Delsarte–Yudin and Cohn–Woo three-point bounds for 25 axes on ℝP⁷ with the Gaussian core exp(−6r²)

N = 25 undirected axes in ℝ⁸ act as classical particles. Two at an angle θ have the distance r = sin θ. The energy E sums exp(−6r²) over all 300 pairs, and E₀ is its minimum.

Bounds are rounded outwards (lower ones down, upper ones up). The percentages that pairs and triples leave or close come from the printed bounds.

With t = cos²θ, a pair has f(t) = exp(6t − 6). The zonal polynomials of ℝP⁷ are P₁ = (8t − 1)/7, P₂ = (40t² − 20t + 1)/21, P₃ = (896t³ − 840t² + 180t − 5)/231, P₄ = (3840t⁴ − 5376t³ + 2240t² − 280t + 5)/429, … By the addition theorem, each structure factor S_k = 1 + (2/25) Σ_pairs P_k(t) is a sum of squares. For h = Σ c_k P_k,
E = 312.5 c₀ − 12.5 h(1) + Σ_pairs (f − h) + 12.5 Σ_(k≥1) c_k S_k,
so E₀ ≥ 312.5 c₀ − 12.5 h(1) if h ≤ f and c₁, c₂, … ≥ 0.

Where should h touch f? The uniform moments are ⟨t^j⟩ = 1/8, 3/80, … If S₁ to S_m vanished, a particle's 24 partners would have Σ t^j = 25⟨t^j⟩ − 1 = 17/8, −1/16, … up to j = m. Rule m, the Gauss or Radau quadrature for these sums, puts w partners at each root t of a polynomial. As f's derivatives are nonnegative, its Hermite interpolant there is an h ≤ f. Each has c_k ≥ 0, and proves E₀ ≥ 12.5 Σ w f. The last column is the rule's own 1 + Σ w P_(m+1)(t), which no real configuration can make negative. All entries are calculated from the unrounded t and w.
m | polynomial | t (w) | f(t) | lower bound | S_(m+1)
1 | 192t − 17 | 0.089 (24) | 0.004216 | 1.2649 | 0.48
At m = 2, the rule has a root outside (0, 1). Rule 1 has S₃ = 1.5, S₄ = 0.68, S₅ = 1.1, S₆ = 0.97, S₇ = 0.97, and nothing negative up to k = 12, so by duality those degrees add nothing.

The tangent at t = 0.1 is, to 6 decimals,
h = 0.004517 + 0.027099(t − 0.1)
= 0.001807 + 0.027099t
= 0.005194 + 0.023712 P₁.
Here f − h = (t − 0.1)² f⁽²⁾(ξ)/2 ≥ 0, h(1) = 0.028906 and E₀ ≥ 1.261.

Rule 1 needs equiangular axes with Σ_z (x·z)(z·y) = (25/8) x·y. Among the 23 triangles on a pair, positive minus negative products of cosines would number (9/8)/√t = 3.7808, so 13.3904 would be positive, which isn't an integer. About one particle, each of its partners would see others at azimuthal cosines 0.229 (×13.39), −0.424 (×9.61), so (from the unrounded values) their structure factors on S⁶ would start 0, 0, 0.65, 0.42, 1.63, 1.49.

For three distinct particles x, y, z let u = x·y, v = x·z, p = y·z − uv and q = (1 − u²)(1 − v²). The zonal polynomials of the azimuths about x become Q₀ = 1, Q₁ = p, Q₂ = (7p² − q)/6, Q₃ = (3p³ − pq)/2, Q₄ = (33p⁴ − 18p²q + q²)/16, Q₅ = (143p⁵ − 110p³q + 15pq²)/48, … Averaged over triples, for i, j of the parity of k, M_k[i, j] = 23⟨u^i v^j Q_k⟩ + ⟨u^(i+j) (1 − u²)^k⟩ is positive semidefinite, by the same addition theorem, and the Gram determinant requires q ≥ p². A semidefinite program adds this up to total degree D, and interval arithmetic verifies its bound (D = 20 lost precision and is left out).
D | moments | nearest shells t (w) with w > 0.06, uncertified | lower bound | seconds
8 | 14 | 0.09 (24) | no gain | 0.07
12 | 33 | 0.09 (24) | no gain | 0.2
16 | 63 | 0.09 (24) | no gain | 0.5

The best of 1000 numerical descents has, numerically, 4 kinds of site (12 + 6 + 6 + 1), with t from 0.037 to 0.162. Its verified energy gives 1.2649 ≤ E₀ ≤ 1.2862. Pairs alone leave 1.7% of the upper bound. Triples close 0% of that at D = 8, 0% at D = 12 and 0% at D = 16, leaving 1.7%.